Raising a lower bound for paired electrons, a few operators at a time: 10 electrons in 8 orbitals of thioacetone

Thioacetone (C₃H₆S, SMILES CC(C)=S, with its heavy atoms numbered from the left). Its heavy atoms lie in the yz plane. Bond lengths in Å: C2–C3 1.49; C2–S 1.62. We keep 10 electrons in 8 localized RHF/cc-pVDZ orbitals, and freeze the other 30. Filled in the mean field: 1 = σ(C2–S), 2 = σ(C2–C3), 3 = s(S), 4 = πx(C2–S), 5 = py(S). Empty: 6 = πx*(C2–S), 7 = σ*(C2–S), 8 = σ*(C2–C3).

We keep only the states in which every orbital is empty or holds a pair (seniority zero), so that each orbital is a pseudospin. Let b_p remove the pair from orbital p, and n_p = b_p†b_p. Operators on different orbitals commute, b_p b_p = 0 and b_p b_p† = 1 − n_p. Then H = Σ ε_p n_p + Σ_(p<q) [V_pq n_p n_q + K_pq (b_p†b_q + b_q†b_p)], where ε is the energy of a pair, V the repulsion of two pairs and K the exchange integral. It is defined by these rounded values, in millihartree, and any others are zero.
ε1 = −8649, ε2 = −6920, ε3 = −7312, ε4 = −6992, ε5 = −6776, ε6 = −6499, ε7 = −6619, ε8 = −4975
V12 = 1580, V13 = 1426, V14 = 1705, V15 = 1558, V16 = 1816, V17 = 2023, V18 = 1589, V23 = 844, V24 = 1238, V25 = 962, V26 = 1656, V27 = 1487, V28 = 2272, V34 = 1418, V35 = 1656, V36 = 1221, V37 = 1491, V38 = 846, V45 = 1444, V46 = 1352, V47 = 1620, V48 = 1227, V56 = 1270, V57 = 1534, V58 = 954, V67 = 1708, V68 = 1635, V78 = 1496
K12 = 13, K13 = 13, K14 = 52, K15 = 27, K16 = 24, K17 = 123, K18 = 18, K23 = 1, K24 = 10, K25 = 3, K26 = 27, K27 = 16, K28 = 151, K34 = 51, K35 = 90, K36 = 37, K37 = 49, K38 = 2, K45 = 18, K46 = 107, K47 = 24, K48 = 7, K56 = 9, K57 = 23, K58 = 6, K67 = 31, K68 = 25, K78 = 20

E₀ is the lowest energy of this H for 5 pairs. Leaving out states can only raise the energy, so a lower bound for this H is not one for the whole active space. ⟨H⟩ is linear in the moments, the expectation values of normal-ordered products. As H is real, we can take the state to be real, so that a product and its adjoint have the same moment. Minimizing ⟨H⟩ over all values of the moments that meet a chosen set of necessary conditions is a semidefinite program, and gives a lower bound (the moment or sum-of-squares hierarchy, or bootstrap).

The conditions that we impose are:
- Products of occupations have the moments of some probability distribution over determinants with 5 pairs. Any other moment has the box bounds ±0.5.
- The square O†O has ⟨O†O⟩ ≥ 0 for every real combination O of the operators in a chosen basis, so that their moment matrix ⟨A†B⟩ is positive semidefinite. The basis can hold products of b, b† and n on up to two orbitals. The matrix has a block for each change in the number of pairs: b (with nb), b† (with nb†), b†b (with 1, n and nn), bb and b†b†. A moment enters the program when it first appears in H or in a condition, so a larger basis can bring new unknowns. So we test a candidate on the known part of its matrix, leaving out the operators whose products with it are new moments.

This H is small enough to diagonalize, so we do that first. To make a trial state, we take the main kets of the exact lowest state, and optimize and round their amplitudes. This trial state, which we don't normalize, gives an upper bound. Its kets list the orbitals that hold a pair.
ψ = 500|1 2 3 4 5⟩ − 78|1 2 3 5 6⟩ − 39|1 3 4 5 8⟩ − 32|2 3 4 5 7⟩ − 11|1 2 4 5 7⟩ − 9|1 2 4 5 6⟩ − 8|1 3 4 5 6⟩ − 8|1 2 3 4 7⟩ − 6|1 2 3 5 7⟩ + 6|1 3 5 6 8⟩ − 5|2 3 4 5 6⟩ + 5|2 3 5 6 7⟩ − 3|1 2 3 4 6⟩ − 3|1 3 4 5 7⟩ − 3|2 3 4 5 8⟩ + 2|1 2 5 6 7⟩ + 2|3 4 5 7 8⟩
Its energy is U ≈ −22857.527, and its correlation energy, counted from its first ket, is 40. The orbitals hold 1.99, 1.99, 2.00, 1.95, 2.00, 0.05, 0.01 and 0.01 electrons. By the gap we mean U minus the lower bound, and by a gain or loss a rise or fall of the lower bound. We also use E₀ to judge our progress and decide when to stop.

We start with an empty basis. The bound is then −23795.

At each step we look for single operators or small groups that would rule out the current minimizer, and shortlist them, mainly by cheap estimates that use ψ. We try each candidate by solving again, and keep the one that raises the bound most per operator. Those that we show or work through are picked afterwards: the winner, and a sample that favours large gains and violations. Choices are made before rounding, and ties or very near ties are broken arbitrarily. Gains, losses and computed bounds follow from the rounded gaps, so a very small gain or loss shows as zero. Moments, matrix entries, weights and other diagnostics are each rounded from unrounded values, so they can disagree in the last digits, or show as zero when small. Numbers are computed in floating point unless they are called proved. Proved bounds are rounded outwards, and the windows between them come from the printed numbers, as do percentages. By the minimizer we mean the optimal moments, taken near their analytic centre if they aren't unique.

In tables, O combines the new operators, and perhaps some already in the basis, so that its square has a negative average at the minimizer.

Steps 1 to 8, showing only what we keep:
step | gap | add | O | ⟨O†O⟩ | in ψ | gain
1 | 937 | n2, b2†b8 | b2†b8 + 0.4 n2 | −0.24 | 0.10 | 139
2 | 798 | b1†, b4†, b7† | b1† + b4† + 0.6 b7† | −1.8 | 0.30 | 187
3 | 611 | b3†, b5†, b6† | b3† + b4† + b5† + 0.6 b6† | −4.4 | 0.17 | 435
4 | 176.2 | b2† | b2† + b5† | −1.0 | 0.01 | 66.4
5 | 109.8 | b8† | b3† + b5† + 0.7 b8† | −0.91 | 0.49 | 43.0
6 | 66.8 | n7b6† | n7b6† + 0.4 b7† | −0.24 | 0.17 | 22.7
7 | 44.1 | n8b6† | n8b6† + 0.4 b8† | −0.24 | 0.17 | 18.6
8 | 25.48 | n7b8† | n7b8† + 0.4 b7† | −0.24 | 0.16 | 15.55

The dual solution is a certificate: it writes ⟨H⟩ as the bound plus nonnegative terms, such as weighted squares. A term's slack is its value in ψ, so the slacks add up to the gap and show where the bound, or ψ, falls short. In a tight certificate, an operator's square can therefore have a large weight only if the operator nearly annihilates ψ. A certificate's split into squares isn't unique, so squares that we quote in different places can come from different splits. If a square averages to −v at the minimizer, forcing it up to zero should raise the bound by about kv²/2, where k is its stiffness. A new operator often gains more than that, since it allows other squares too. One extra solve gives the stiffness of every square: 1/k = gᵀ(∇²Φ)⁻¹g, where g is the gradient of that average with respect to the independent moments, and Φ = −μ Σ log det is the interior-point solver's barrier, summed over the blocks and scalar inequalities, at the central path's point with μ = gap/200.

Step 9. The gap is 9.93. We try 28 candidates, and show 8.
Slack in each block or other part of the certificate, leaving out any that rounds to zero: determinants 0.4, b† 9.5.
Terms with most slack, taking at most one from each block: the square of n7b6† + 0.88 b1† + 0.61 n7b8† + 0.34 b3† + … with weight 216 has 5.2.
(a) The minimizer has ⟨b6†b8⟩ = −0.079 (0.00 in ψ; coefficient 50 in ⟨H⟩, counting every term with this moment), ⟨n6⟩ = 0.03, ⟨n8⟩ = 0.01 and ⟨n6n8⟩ = 0. For O = n8b6† + 0.9 n6b8†,
⟨O†O⟩ = [⟨n8⟩ − ⟨n6n8⟩] + 0.81[⟨n6⟩ − ⟨n6n8⟩] + 1.8⟨b6†b8⟩ = 0.010 + 0.024 − 0.142 = −0.108, against 0.028 in ψ.
Adding n6b8† would bring in 6 new moments, and give the enlarged matrix the lowest eigenvalue −0.066, whose eigenvector's square has stiffness 1800, which suggests a gain of 3.9. It gains 2.30.
(b) The minimizer has ⟨b7†b8⟩ = −0.051 (0.00 in ψ; coefficient 40 in ⟨H⟩), ⟨n7⟩ = 0.00 and ⟨n7n8⟩ = 0. For O = n7b8† + n8b7†,
⟨O†O⟩ = [⟨n7⟩ − ⟨n7n8⟩] + [⟨n8⟩ − ⟨n7n8⟩] + 2⟨b7†b8⟩ = 0.000 + 0.010 − 0.102 = −0.092, against 0.013 in ψ.
Adding n8b7† would bring in 5 new moments, and give eigenvalue −0.052 and stiffness 770, so we expect 1.0. It gains 0.86.
Gains from other candidates: n6 and b6†b8 → 2.06; b7†b4, b7†b6 and b7†b8 → 2.59; b7†b6 and b7†b8 → 2.22; b6, b7 and b8 → 5.03; n7b1† → 0.49; n8b1† → 0.55.
We keep n6b8†.

Step 10. The gap is 7.63. We try 29 candidates, and show 9.
(a) The minimizer has ⟨b7†b8⟩ = −0.065 (0.00 in ψ; coefficient 40 in ⟨H⟩), ⟨n7⟩ = 0.01 and ⟨n8⟩ = 0.01. For O = b7 + b8,
⟨O†O⟩ = ⟨n7⟩ + ⟨n8⟩ + 2⟨b7†b8⟩ = 0.010 + 0.010 − 0.130 = −0.110, against 0.013 in ψ.
Adding b7 and b8 would give eigenvalue −0.059 and stiffness 1400, so we expect 2.4. They gain 1.48.
(b) The minimizer has ⟨b6†b7⟩ = −0.070 (0.00 in ψ; coefficient 62 in ⟨H⟩), ⟨n6⟩ = 0.03 and ⟨n6n7⟩ = 0. For O = n7b6† + 0.8 n6b7†,
⟨O†O⟩ = [⟨n7⟩ − ⟨n6n7⟩] + 0.64[⟨n6⟩ − ⟨n6n7⟩] + 1.6⟨b6†b7⟩ = 0.010 + 0.019 − 0.112 = −0.083, against 0.025 in ψ.
Adding n6b7† would bring in 5 new moments, and give eigenvalue −0.072 and stiffness 330, so we expect 0.86. It gains 1.97.
(c) The minimizer has ⟨n1n7⟩ = 0.0055 (0.001 in ψ), ⟨b1†b7⟩ = −0.084 (−0.064 in ψ; coefficient 246 in ⟨H⟩) and ⟨n7⟩ = 0.0055. For O = n7b1† + 0.1 b7†,
⟨O†O⟩ = [⟨n7⟩ − ⟨n1n7⟩] + 0.01[1 − ⟨n7⟩] + 0.2⟨b1†b7⟩ = 0.0000 + 0.0099 − 0.0168 = −0.0069, against 0.0013 in ψ.
Adding n7b1† would bring in 6 new moments, and give eigenvalue −0.011 and stiffness 21000, so we expect 1.3. It gains 0.44.
Gains from other candidates: n7 and b7†b8 → 1.48; b8†b7 and n8 → 1.48; b6, b7 and b8 → 2.91; n8b1† → 0.51; n6b4† → 0.19; n8b7† → 1.49.
We keep n6b7†. The new certificate has n6b7† in the square of n7b6† + 0.25 n6b7† + 0.15 n8b6† + 0.06 n6b8†, with weight 86, and its cross terms with n6b7† supply 43 of the coefficient 62 of ⟨b6†b7⟩ in ⟨H⟩.

Step 11. The gap is 5.66. We try 27 candidates, and show 7.
Terms with most slack: the square of n7b8† + 0.81 b1† + 0.3 b4† + 0.29 b3† + … with weight 286 has 3.4.
The off-diagonal moments that lower the minimizer's energy most, relative to ψ, are ⟨b1†b7⟩ = −0.086 (−0.064 in ψ; coefficient 246 in ⟨H⟩), ⟨b7†b8⟩ = −0.04 (0.00 in ψ; coefficient 40 in ⟨H⟩), ⟨b6†b8⟩ = −0.014 (0.001 in ψ; coefficient 50 in ⟨H⟩) and ⟨b6†b7⟩ = −0.008 (0.003 in ψ; coefficient 62 in ⟨H⟩).
The minimizer has ⟨n6⟩ = 0.0334 (0.024 in ψ), ⟨b1†b7⟩ = −0.086 (−0.064 in ψ; coefficient 246 in ⟨H⟩), ⟨n1⟩ = 0.9923, ⟨n7⟩ = 0.00, ⟨n1n6⟩ = 0.0257 and ⟨n6b1†b7⟩ = −0.003. For O = b1† − 0.6 n6b1† + 0.1 b7†,
⟨O†O⟩ = [1 − ⟨n1⟩] + 0.36[⟨n6⟩ − ⟨n1n6⟩] + 0.01[1 − ⟨n7⟩] − 1.2[⟨n6⟩ − ⟨n1n6⟩] + 0.2⟨b1†b7⟩ − 0.12⟨n6b1†b7⟩ = 0.0077 + 0.0028 + 0.0100 − 0.0092 − 0.0172 + 0.0004 = −0.0055, against 0.0015 in ψ.
Adding n6b1† would bring in 5 new moments, and give eigenvalue −0.0045 and stiffness 200000, so we expect 2.0. It gains 0.91.
Other candidates:
add | lowest eigenvector of the enlarged matrix | eigenvalue −v | eigenvector's square in ψ | k | kv²/2 | gain
1, b1†b7 | b1†b7 + 0.09 | −0.0074 | 0.00051 | 65000 | 1.8 | 0.87
b6†b7, b6†b8 | 0.7 b6†b7 + 0.7 b6†b8 | −0.041 | 0.0062 | 1200 | 1.0 | 0.83
n7b1† | 0.8 n7b1† + 0.5 b1† + 0.1 b7† + … | −0.012 | 0.0009 | 26000 | 1.9 | 0.88
n8b1† | 0.7 n8b1† − 0.7 n7b8† + 0.2 b1† + … | −0.0036 | 0.0023 | 71000 | 0.46 | 0.37
n8b7† | 0.7 n7b8† + 0.7 n8b7† + 0.03 b8† + 0.03 b7† + … | −0.042 | 0.0085 | 1100 | 1.0 | 0.90
b1†b6†, b6†b7† | b1†b6† + 0.09 b6†b7† | −0.0072 | 0.00050 | 75000 | 1.9 | 0.89
We keep n6b1†. The new certificate has n6b1† in the square of n6b1† − 0.54 b1† + 0.08 n6b7† + 0.005 b6† + …, with weight 2987, and its cross terms with n6b1† supply 30 of the coefficient 48 of ⟨b1†b6⟩ in ⟨H⟩.

Step 12. The gap is 4.75. We try 28 candidates, and show 7.
Slack by part: determinants 0.26, b†b 0.01, b† 4.48.
(a) The minimizer has ⟨b7†b8⟩ = −0.072 (0.00 in ψ; coefficient 40 in ⟨H⟩), ⟨n7⟩ = 0.01, ⟨n8⟩ = 0.01 and ⟨n7n8⟩ = 0. For O = n7b8† + n8b7†,
⟨O†O⟩ = [⟨n7⟩ − ⟨n7n8⟩] + [⟨n8⟩ − ⟨n7n8⟩] + 2⟨b7†b8⟩ = 0.010 + 0.010 − 0.144 = −0.124, against 0.013 in ψ.
Adding n8b7† would bring in 6 new moments, and give eigenvalue −0.070 and stiffness 2900, so we expect 7.1, except that a gain can't exceed the gap. It gains 2.15.
(b) For O = n7 + b7†b8,
⟨O†O⟩ = ⟨n7⟩ + [⟨n8⟩ − ⟨n7n8⟩] + 2⟨b7†b8⟩ = 0.010 + 0.010 − 0.144 = −0.124, against 0.013 in ψ.
Adding n7 and b7†b8 would bring in the new moments ⟨n2b7†b8⟩ and ⟨n8b2†b7⟩, and give eigenvalue −0.066 and stiffness 3700, so we expect 8.1, except that a gain can't exceed the gap. They gain 2.15, and separately they gain 0.04 and 0.00.
(c) The minimizer has ⟨n7b1†b8⟩ = 0.0053 (0.000 in ψ; coefficient 0 in ⟨H⟩) and ⟨n1n7⟩ = 0. For O = b1b7 − b7b8,
⟨O†O⟩ = ⟨n1n7⟩ + ⟨n7n8⟩ − 2⟨n7b1†b8⟩ = 0.0000 + 0.0000 − 0.0106 = −0.0106, against 0.0010 in ψ.
Adding b1b7 and b7b8 would give eigenvalue −0.0053 and stiffness 150000, so we expect 2.1. They gain 1.72.
Gains from other candidates: the constant and b8†b7 → 1.91; b6†b7 and b6†b8 → 1.96; b7 and b8 → 2.15; n1b8† → 1.31.
We keep n8b7†.

Step 13. The gap is 2.596. We try 23 candidates, and show 9.
Terms with most slack: the square of n7b6† − 0.86 n8b6† + 0.42 n6b7† − 0.4 n6b8† + … with weight 55 has 1.2.
(a) The minimizer has ⟨n6⟩ = 0.029 (0.024 in ψ). For A = b3†b6† and B = b1†b6†,
⟨A†A⟩ = 1 − ⟨n3⟩ − ⟨n6⟩ + ⟨n3n6⟩ = 0
⟨A†B⟩ = ⟨b1†b3⟩ − ⟨n6b1†b3⟩ = 0.0018, ⟨B†B⟩ = 1 − ⟨n1⟩ − ⟨n6⟩ + ⟨n1n6⟩ = 0.0043
So O = A − 0.4B has ⟨O†O⟩ = −0.00075, against 0.000021 in ψ.
Adding b1†b6† and b3†b6† would give eigenvalue −0.00067 and stiffness 1500000, so we expect 0.34. They gain 0.236.
(b) The minimizer has ⟨n7⟩ = 0.0043 (0.0050 in ψ), ⟨b3†b7⟩ = −0.028 (−0.022 in ψ; coefficient 98 in ⟨H⟩) and ⟨n3n7⟩ = 0.0043. For O = n7b3† + 0.03 b7†,
⟨O†O⟩ = [⟨n7⟩ − ⟨n3n7⟩] + 0.0009[1 − ⟨n7⟩] + 0.06⟨b3†b7⟩ = 0.00000 + 0.00090 − 0.00168 = −0.00078, against 0.000068 in ψ.
Adding n7b3† would bring in 7 new moments, and give eigenvalue −0.0013 and stiffness 280000, so we expect 0.24. It gains 0.218.
(c) The minimizer has ⟨n1n6⟩ = 0.029 (0.024 in ψ) and ⟨n7b1†b6⟩ = 0.0009 (−0.0001 in ψ; coefficient 0 in ⟨H⟩). For A = n6b1†, B = n7b6†, C = b6† and D = n1b6†,
⟨A†A⟩ = ⟨n6⟩ − ⟨n1n6⟩ = 0.00032
⟨A†B⟩ = ⟨n7b1†b6⟩ = 0.00093, ⟨B†B⟩ = ⟨n7⟩ − ⟨n6n7⟩ = 0.0043
⟨A†C⟩ = ⟨b1†b6⟩ = −0.00940, ⟨B†C⟩ = ⟨n7⟩ − ⟨n6n7⟩ = 0.00430, ⟨C†C⟩ = 1 − ⟨n6⟩ = 0.9711
⟨A†D⟩ = ⟨b1†b6⟩ = −0.00940, ⟨B†D⟩ = ⟨n1n7⟩ − ⟨n1n6n7⟩ = 0, ⟨C†D⟩ = ⟨n1⟩ − ⟨n1n6⟩ = 0.9668, ⟨D†D⟩ = ⟨n1⟩ − ⟨n1n6⟩ = 0.9668
So O = A − 0.7B + 0.6C − 0.6D has ⟨O†O⟩ = −0.00094, against 0.00084 in ψ.
Adding n1b6† would bring in 8 new moments, and give eigenvalue −0.00050 and stiffness 2200000, so we expect 0.28. It gains 0.262.
Gains from other candidates: b6†b4, n6 and b6†b7 → 0.561; b7†b4, b7†b6 and n7 → 0.561; n7b1† → 0.102; n7b2† → 0.014; n6b3† → 0.240; n6b5† → 0.175.
We keep n1b6†. To see why n1b6† and b6† go together, note that n1b6†|1 2 3 4 5⟩ = b6†|1 2 3 4 5⟩. So this ket of ψ is annihilated by n1b6† − b6†. Its square averages to 0.004 in ψ, against 1.0 for n1b6† alone. The new certificate has n1b6† in the square of b6† − n7b6† − 0.99 n1b6† + 0.65 n6b1† + …, with weight 385.

Step 14. The gap is 2.334. We try 27 candidates, and show 12.
(a) The minimizer has ⟨n1n8⟩ = 0.00629 (0.00601 in ψ). For A = n8b1† and B = b8†,
⟨A†A⟩ = ⟨n8⟩ − ⟨n1n8⟩ = 0
⟨A†B⟩ = ⟨b1†b8⟩ = −0.0085, ⟨B†B⟩ = 1 − ⟨n8⟩ = 0.99
So O = A + 0.01B has ⟨O†O⟩ = −0.000071, against 0.000033 in ψ.
Adding n8b1† would bring in 5 new moments, and give eigenvalue −0.00015 and stiffness 120000, so we expect 0.001. It gains 0.010.
(b) The minimizer has ⟨n7⟩ = 0.0043 (0.0050 in ψ), ⟨b3†b7⟩ = −0.028 (−0.022 in ψ; coefficient 98 in ⟨H⟩) and ⟨n3n7⟩ = 0.0043. For O = n7b3† + 0.03 b7†,
⟨O†O⟩ = [⟨n7⟩ − ⟨n3n7⟩] + 0.0009[1 − ⟨n7⟩] + 0.06⟨b3†b7⟩ = 0.00000 + 0.00090 − 0.00168 = −0.00078, against 0.000068 in ψ.
Adding n7b3† would bring in 8 new moments, and give eigenvalue −0.0012 and stiffness 260000, so we expect 0.19. It gains 0.163.
(c) The minimizer has ⟨n6⟩ = 0.028 (0.024 in ψ). For A = b6†, B = n2b6†, C = n8b6† and D = b2†,
⟨A†A⟩ = 1 − ⟨n6⟩ = 0.971835
⟨A†B⟩ = ⟨n2⟩ − ⟨n2n6⟩ = 0.965540, ⟨B†B⟩ = ⟨n2⟩ − ⟨n2n6⟩ = 0.965540
⟨A†C⟩ = ⟨n8⟩ − ⟨n6n8⟩ = 0.006295, ⟨B†C⟩ = ⟨n2n8⟩ − ⟨n2n6n8⟩ = 0, ⟨C†C⟩ = ⟨n8⟩ − ⟨n6n8⟩ = 0.006295
⟨A†D⟩ = ⟨b2†b6⟩ = −0.01558, ⟨B†D⟩ = ⟨b2†b6⟩ = −0.01558, ⟨C†D⟩ = ⟨n8b2†b6⟩ = 0.00096, ⟨D†D⟩ = 1 − ⟨n2⟩ = 0.0067
So O = A − B − C + 0.1D has ⟨O†O⟩ = −0.00013, against 0.00013 in ψ.
Adding n2b6† would bring in 8 new moments, and give eigenvalue −0.000053 and stiffness 19000000, so we expect 0.027. It gains 0.213.
Gains from other candidates: b6†b2, n6 and b6†b8 → 0.513; b2, b6 and b8 → 0.529; n1b7† → 0.178; n6b3† → 0.161; n8b3† → 0.000; n7b4† → 0.135; n6b5† → 0.114; b1†b6† and b1†b7† → 0.178; b1†b6†, b1†b7† and b6†b7† → 0.261.
We keep n2b6†. Note that n2b6†|1 2 3 4 5⟩ = b6†|1 2 3 4 5⟩. So this ket of ψ is annihilated by n2b6† − b6†. Its square averages to 0.006 in ψ, against 1.0 for n2b6† alone. The new certificate has n2b6† in the square of b6† − 0.94 n8b6† − 0.93 n2b6† + 0.42 b2† + …, with weight 583.

Step 15. The gap is 2.121. We try 29 candidates, and show 9.
(a) The minimizer has ⟨b6†b8⟩ = −0.013 (0.001 in ψ; coefficient 50 in ⟨H⟩), ⟨n6⟩ = 0.028, ⟨n8⟩ = 0.006, ⟨n2n6⟩ = 0.027, ⟨n2n8⟩ = 0 and ⟨n2b6†b8⟩ = 0. For O = b2†b6 + 0.8 b2†b8,
⟨O†O⟩ = [⟨n6⟩ − ⟨n2n6⟩] + 0.64[⟨n8⟩ − ⟨n2n8⟩] + 1.6[⟨b6†b8⟩ − ⟨n2b6†b8⟩] = 0.0010 + 0.0038 − 0.0208 = −0.0160, against 0.0062 in ψ.
Adding b2†b6 would give eigenvalue −0.014 and stiffness 5800, so we expect 0.57. It gains 0.334.
(b) The minimizer has ⟨n7⟩ = 0.0043 (0.0050 in ψ), ⟨b3†b7⟩ = −0.028 (−0.022 in ψ; coefficient 98 in ⟨H⟩) and ⟨n3n7⟩ = 0.0043. For O = n7b3† + 0.03 b7†,
⟨O†O⟩ = [⟨n7⟩ − ⟨n3n7⟩] + 0.0009[1 − ⟨n7⟩] + 0.06⟨b3†b7⟩ = 0.00000 + 0.00090 − 0.00168 = −0.00078, against 0.000068 in ψ.
Adding n7b3† would bring in 9 new moments, and give eigenvalue −0.0012 and stiffness 260000, so we expect 0.19. It gains 0.158.
Gains from other candidates: b6†b4, n6 and b6†b7 → 0.334; b4, b6 and b7 → 0.292; n2b8† → 0.246; n6b3† → 0.157; n6b5† → 0.110; b2†b6† and b2†b8† → 0.240; b2†b6†, b2†b8† and b6†b8† → 0.385.
We keep b2†b6.

Step 16. The gap is 1.787. We try 30 candidates, and show 13.
(a) The minimizer has ⟨b6†b7⟩ = −0.0094 (0.003 in ψ; coefficient 62 in ⟨H⟩), ⟨n1⟩ = 0.9956, ⟨n7⟩ = 0.0043, ⟨n1n7⟩ = 0.0000, ⟨n6n7⟩ = 0 and ⟨n1b6†b7⟩ = −0.0005. For O = b7† − n1b7† + n7b6†,
⟨O†O⟩ = [1 − ⟨n7⟩] + [⟨n1⟩ − ⟨n1n7⟩] + [⟨n7⟩ − ⟨n6n7⟩] − 2[⟨n1⟩ − ⟨n1n7⟩] + 2⟨b6†b7⟩ − 2⟨n1b6†b7⟩ = 0.9957 + 0.9956 + 0.0043 − 1.9912 − 0.0188 + 0.0010 = −0.0134, against 0.0062 in ψ.
Adding n1b7† would bring in 7 new moments, and give eigenvalue −0.0066 and stiffness 6700, so we expect 0.15. It gains 0.173.
(b) The minimizer has ⟨n6⟩ = 0.0275 (0.0244 in ψ). For A = b3†, B = n6b3† and C = b7†,
⟨A†A⟩ = 1 − ⟨n3⟩ = 0.00111
⟨A†B⟩ = ⟨n6⟩ − ⟨n3n6⟩ = 0.00109, ⟨B†B⟩ = ⟨n6⟩ − ⟨n3n6⟩ = 0.0011
⟨A†C⟩ = ⟨b3†b7⟩ = −0.028, ⟨B†C⟩ = ⟨n6b3†b7⟩ = −0.001, ⟨C†C⟩ = 1 − ⟨n7⟩ = 1.00
So O = A − 0.7B + 0.03C has ⟨O†O⟩ = −0.00062, against 0.00011 in ψ.
Adding n6b3† would bring in 5 new moments, and give eigenvalue −0.00047 and stiffness 2100000, so we expect 0.23. It gains 0.173.
Gains from other candidates: b2†b7 → 0.008; b6†b4, n6 and b6†b7 → 0.295; b4, b6 and b7 → 0.298; n2b4† → 0.011; n6b2† → 0.056; n7b3† → 0.172; n8b3† → 0.014; n6b4† → 0.141; n7b5† → 0.108; n8b5† → 0.002; b1†b6† and b3†b6† → 0.170.
We keep n1b7†. Note that n1b7†|1 2 3 4 5⟩ = b7†|1 2 3 4 5⟩. So this ket of ψ is annihilated by n1b7† − b7†. Its square averages to less than 0.001 in ψ, against 1.0 for n1b7† alone. The new certificate has n1b7† in the square of b1† + 0.55 b7† − 0.48 n1b7† + 0.38 n7b6† + …, with weight 218.

Step 17. The gap is 1.614. We try 31 candidates, and show 12.
(a) The minimizer has ⟨n7⟩ = 0.0041 (0.0050 in ψ) and ⟨n1b3†b7⟩ = −0.028 (−0.022 in ψ; coefficient 0 in ⟨H⟩). For A = n7b3† and B = n1b7†,
⟨A†A⟩ = ⟨n7⟩ − ⟨n3n7⟩ = 0
⟨A†B⟩ = ⟨n1b3†b7⟩ = −0.028, ⟨B†B⟩ = ⟨n1⟩ − ⟨n1n7⟩ = 1.00
So O = A + 0.03B has ⟨O†O⟩ = −0.00078, against 0.000068 in ψ.
Adding n7b3† would bring in 9 new moments, and give eigenvalue −0.0013 and stiffness 260000, so we expect 0.22. It gains 0.135.
(b) The minimizer has ⟨n2b4†b6⟩ = −0.1540 (−0.1512 in ψ; coefficient 0 in ⟨H⟩), ⟨n2⟩ = 0.9936, ⟨n2n4⟩ = 0.9714 and ⟨n2n6⟩ = 0.02. For O = n2b4† + 0.16 n2b6†,
⟨O†O⟩ = [⟨n2⟩ − ⟨n2n4⟩] + 0.0256[⟨n2⟩ − ⟨n2n6⟩] + 0.32⟨n2b4†b6⟩ = 0.0222 + 0.0249 − 0.0493 = −0.0022, against 0.00017 in ψ.
Adding n2b4† would bring in 14 new moments, and give eigenvalue −0.0035 and stiffness 3100, so we expect 0.019. It gains 0.014.
Gains from other candidates: b7†b2, b7†b8 and n1n7 → 0.162; b2, b8 and n1b7 → 0.161; n1b7 and n1b8 → 0.108; n2b3† → 0.004; n2b5† → 0.000; n6b2† → 0.064; n6b3† → 0.131; n7b4† → 0.110; n8b4† → 0.019; b1b7 and b1b8 → 0.108.
We keep n7b3†. Note that n7b3†|1 2 4 5 7⟩ = b7†|1 2 3 4 5⟩. These kets have amplitudes −11 and 500 in ψ, so they cancel in n7b3† + 0.022 b7†. Its square averages to 0.0000036 in ψ, against 0.00048 for n7b3† alone. The new certificate has n7b3† in the square of n7b3† − 0.46 b3† + 0.013 b7† + …, with weight 3373, and its cross terms with n7b3† supply 87 of the coefficient 98 of ⟨b3†b7⟩ in ⟨H⟩.

Step 18. The gap is 1.479. We try 29 candidates, and show 7.
Slack by part: determinants 0.17, b†b 0.01, b† 1.30.
Terms with most slack: the square of b1† + 0.58 b4† − 0.54 n6b1† + 0.42 b5† + … with weight 645 has 0.61.
(a) The minimizer has ⟨n1b7†b8⟩ = −0.005 (0.000 in ψ; coefficient 0 in ⟨H⟩) and ⟨b7†b8⟩ = −0.005 (0.001 in ψ; coefficient 40 in ⟨H⟩). For A = n7b8†, B = n8b7†, C = b8† and D = n1b8†,
⟨A†A⟩ = ⟨n7⟩ − ⟨n7n8⟩ = 0.0046
⟨A†B⟩ = ⟨b7†b8⟩ = −0.0051, ⟨B†B⟩ = ⟨n8⟩ − ⟨n7n8⟩ = 0.0061
⟨A†C⟩ = ⟨n7⟩ − ⟨n7n8⟩ = 0.0046, ⟨B†C⟩ = ⟨b7†b8⟩ = −0.0051, ⟨C†C⟩ = 1 − ⟨n8⟩ = 0.9939
⟨A†D⟩ = ⟨n1n7⟩ − ⟨n1n7n8⟩ = 0.0006, ⟨B†D⟩ = ⟨n1b7†b8⟩ = −0.0047, ⟨C†D⟩ = ⟨n1⟩ − ⟨n1n8⟩ = 0.9899, ⟨D†D⟩ = ⟨n1⟩ − ⟨n1n8⟩ = 0.9899
So O = A + 0.7B − 0.6C + 0.6D has ⟨O†O⟩ = −0.0026, against 0.0054 in ψ.
Adding n1b8† would bring in 6 new moments, and give eigenvalue −0.0012 and stiffness 240000, so we expect 0.17. It gains 0.084.
(b) The minimizer has ⟨n6⟩ = 0.0272 (0.0244 in ψ), ⟨n2n6⟩ = 0.0218 (0.0240 in ψ), ⟨n2⟩ = 0.9936, ⟨n8⟩ = 0.01, ⟨b2†b8⟩ = −0.078 and ⟨n6b2†b8⟩ = −0.002. For O = b2† − 0.6 n6b2† + 0.1 b8†,
⟨O†O⟩ = [1 − ⟨n2⟩] + 0.36[⟨n6⟩ − ⟨n2n6⟩] + 0.01[1 − ⟨n8⟩] − 1.2[⟨n6⟩ − ⟨n2n6⟩] + 0.2⟨b2†b8⟩ − 0.12⟨n6b2†b8⟩ = 0.0064 + 0.0019 + 0.0099 − 0.0065 − 0.0156 + 0.0002 = −0.0037, against 0.00068 in ψ.
Adding n6b2† would bring in 7 new moments, and give eigenvalue −0.0031 and stiffness 22000, so we expect 0.11. It gains 0.050.
Gains from other candidates: b7†b2, b7†b8 and n1n7 → 0.163; n1b4, n1b6 and n1b7 → 0.318; n6b4† → 0.170; n7b4† → 0.174; n6b5† → 0.147.
We keep n7b4†.

Step 19. The gap is 1.305. We try 28 candidates, and show 10.
Off the diagonal, the energy is lowered most by ⟨b4†b6⟩ = −0.1547 (−0.1521 in ψ; coefficient 214 in ⟨H⟩), ⟨b6†b7⟩ = −0.005 (0.003 in ψ; coefficient 62 in ⟨H⟩) and ⟨b5†b7⟩ = −0.026 (−0.015 in ψ; coefficient 46 in ⟨H⟩).
add | eigenvector | −v | in ψ | k | kv²/2 | gain
b2, b8, n1b7 | 0.7 b8 + 0.7 n1b7 + 0.06 b2 | −0.0052 | 0.00043 | 47000 | 0.64 | 0.165
n1b8† | 0.7 n7b8† + 0.5 n8b7† + 0.4 n1b8† − 0.4 b8† + … | −0.0012 | 0.0027 | 250000 | 0.18 | 0.076
n2b3† | 0.8 n2b3† − 0.5 n7b3† + 0.4 b3† − 0.03 b2† + … | −0.00027 | 0.00022 | 300000 | 0.011 | 0.004
n2b4† | 0.8 n2b4† + 0.5 b4† + 0.1 n2b6† − 0.1 b2† + … | −0.0049 | 0.00030 | 3000 | 0.036 | 0.023
n6b2† | 0.8 b2† − 0.5 n6b2† + 0.07 b8† − 0.04 n6b8† + … | −0.0030 | 0.00002 | 21000 | 0.095 | 0.050
n2b8† | 0.7 b8† − 0.7 n2b8† − 0.3 n8b6† + 0.2 n2b6† + … | −0.00017 | 0.00069 | 160000 | 0.002 | 0.007
n8b4† | 0.8 b4† − 0.5 n8b4† + 0.1 b6† − 0.03 n7b6† + … | −0.0021 | 0.00010 | 19000 | 0.042 | 0.022
n6b5† | 0.9 b5† − 0.5 n6b5† + … | −0.00045 | 0.00012 | 1300000 | 0.13 | 0.159
n7b5† | 0.9 n7b5† + 0.5 b5† + … | −0.0011 | 0.00025 | 180000 | 0.11 | 0.150
b1b4, b1b6, b1b7 | 0.7 b1b7 + 0.7 b1b6 + 0.1 b1b4 | −0.0061 | 0.0013 | 21000 | 0.39 | 0.252
We keep n6b5†. The new certificate has n6b5† in the square of n6b5† − 0.59 b5† + 0.05 n6b1† + 0.004 b6† + …, with weight 1724, and its cross terms with n6b5† supply 13 of the coefficient 18 of ⟨b5†b6⟩ in ⟨H⟩.

Step 20. The gap is 1.146. We try 29 candidates, and show 11.
(a) The minimizer has ⟨n2n6⟩ = 0.0206 (0.0240 in ψ), ⟨n6⟩ = 0.0258 (0.0244 in ψ), ⟨n2⟩ = 0.9936, ⟨n8⟩ = 0.01, ⟨b2†b8⟩ = −0.078 and ⟨n6b2†b8⟩ = −0.002. For O = b2† − 0.6 n6b2† + 0.1 b8†,
⟨O†O⟩ = [1 − ⟨n2⟩] + 0.36[⟨n6⟩ − ⟨n2n6⟩] + 0.01[1 − ⟨n8⟩] − 1.2[⟨n6⟩ − ⟨n2n6⟩] + 0.2⟨b2†b8⟩ − 0.12⟨n6b2†b8⟩ = 0.0064 + 0.0019 + 0.0099 − 0.0062 − 0.0156 + 0.0002 = −0.0034, against 0.00068 in ψ.
Adding n6b2† would bring in 7 new moments, and give eigenvalue −0.0029 and stiffness 20000, so we expect 0.084. It gains 0.044.
(b) The minimizer has ⟨n1b6†b7⟩ = −0.0050 (0.002 in ψ; coefficient 0 in ⟨H⟩), ⟨n1n4⟩ = 0.97, ⟨n1n6⟩ = 0.025, ⟨n1n7⟩ = 0.001, ⟨n1b4†b6⟩ = −0.155 and ⟨n1b4†b7⟩ = −0.019. For O = n1b6 + n1b7 + 0.2 n1b4,
⟨O†O⟩ = ⟨n1n6⟩ + ⟨n1n7⟩ + 0.04⟨n1n4⟩ + 2⟨n1b6†b7⟩ + 0.4⟨n1b4†b6⟩ + 0.4⟨n1b4†b7⟩ = 0.0250 + 0.0010 + 0.0388 − 0.0100 − 0.0620 − 0.0076 = −0.0148, against 0.0035 in ψ.
Adding n1b4, n1b6 and n1b7 would give eigenvalue −0.0069 and stiffness 22000, so we expect 0.52. They gain 0.288.
(c) The minimizer has ⟨n2b4†b6⟩ = −0.155 (−0.151 in ψ; coefficient 0 in ⟨H⟩) and ⟨n2n4⟩ = 0.9725. For O = n2b4† + 0.16 n2b6†,
⟨O†O⟩ = [⟨n2⟩ − ⟨n2n4⟩] + 0.0256[⟨n2⟩ − ⟨n2n6⟩] + 0.32⟨n2b4†b6⟩ = 0.0211 + 0.0249 − 0.0496 = −0.0036, against 0.00017 in ψ.
Adding n2b4† would bring in 15 new moments, and give eigenvalue −0.0057 and stiffness 2900, so we expect 0.047. It gains 0.027.
Gains from other candidates: b8†b4, b8†b6 and b8†b7 → 0.206; b2, b7 and b8 → 0.186; b4, n1b7 and n2b6 → 0.235; n7b1† → 0.031; n1b8† → 0.070; n8b3† → 0.004; n8b4† → 0.026; b1b4, b1b6 and b1b7 → 0.288.
We keep n1b4, n1b6 and n1b7. Note that n1b6|1 2 3 5 6⟩ = n1b4|1 2 3 4 5⟩. These kets have amplitudes −78 and 500 in ψ, so they cancel in n1b6 + 0.16 n1b4. Its square averages to 0.00063 in ψ, against 0.024 for n1b6 alone. The new certificate has n1b4 in the square of n1b7 + 0.81 n1b6 + 0.14 n1b4, with weight 33.

With 27 operators added, the bound is −22858.385 and the gap is 0.858. We stop here to keep the program small.

Gains from completing one block: b†b → 0.768; b → 0.767; b† → 0.477; bb → 0.126; b†b† → 0.247.
Putting every allowed operator into the basis would leave a gap of 0.090.

To see which of the first 18 choices still matter, we take each out of the final basis in turn:
operators | gain when added | loss if removed now
n2, b2†b8 | 139 | 3.76
b1†, b4†, b7† | 187 | 524
b3†, b5†, b6† | 435 | 369
b2† | 66.4 | 46.0
b8† | 43.0 | 36.8
n7b6† | 22.7 | 0.006
n8b6† | 18.6 | 7.31
n7b8† | 15.55 | 2.56
n6b8† | 2.30 | 0.592
n6b7† | 1.97 | 2.83
n6b1† | 0.91 | 2.68
n8b7† | 2.15 | 2.40
n1b6† | 0.262 | 0.345
n2b6† | 0.213 | 0.546
b2†b6 | 0.334 | 0.357
n1b7† | 0.173 | 0.415
n7b3† | 0.135 | 0.207
n7b4† | 0.174 | 0.124

The sum-of-squares certificate for the conditions that we chose, rounded to rational numbers and verified in exact arithmetic, proves E₀ ≥ −22858.386. These are some of its main squares:
weight | operator | slack
3368 | n7b3† − 0.45 b3† + … | 0.01
1884 | b1† − 0.56 n6b1† + 0.1 b7† − 0.03 n1b7† + … | 0.04
1390 | b2† + 0.09 n2b6† + 0.08 b8† − 0.07 b6† + … | 0.08
942 | n6b1† + 0.09 n6b7† + 0.03 b6† + 0.03 b4† + … | 0.04
862 | b6† − 0.94 n2b6† − 0.91 n8b6† + 0.12 b4† + … | 0.07
33 | n1b7 + 0.81 n1b6 + 0.14 n1b4 | 0.07

With the trial state, we have proved −22858.386 ≤ E₀ ≤ −22857.527, a window of 0.859, or 2.1% of ψ's correlation energy. Our earlier diagonalization gave E₀ ≈ −22857.617, so the lower bound is off by 0.769 and the upper by 0.090.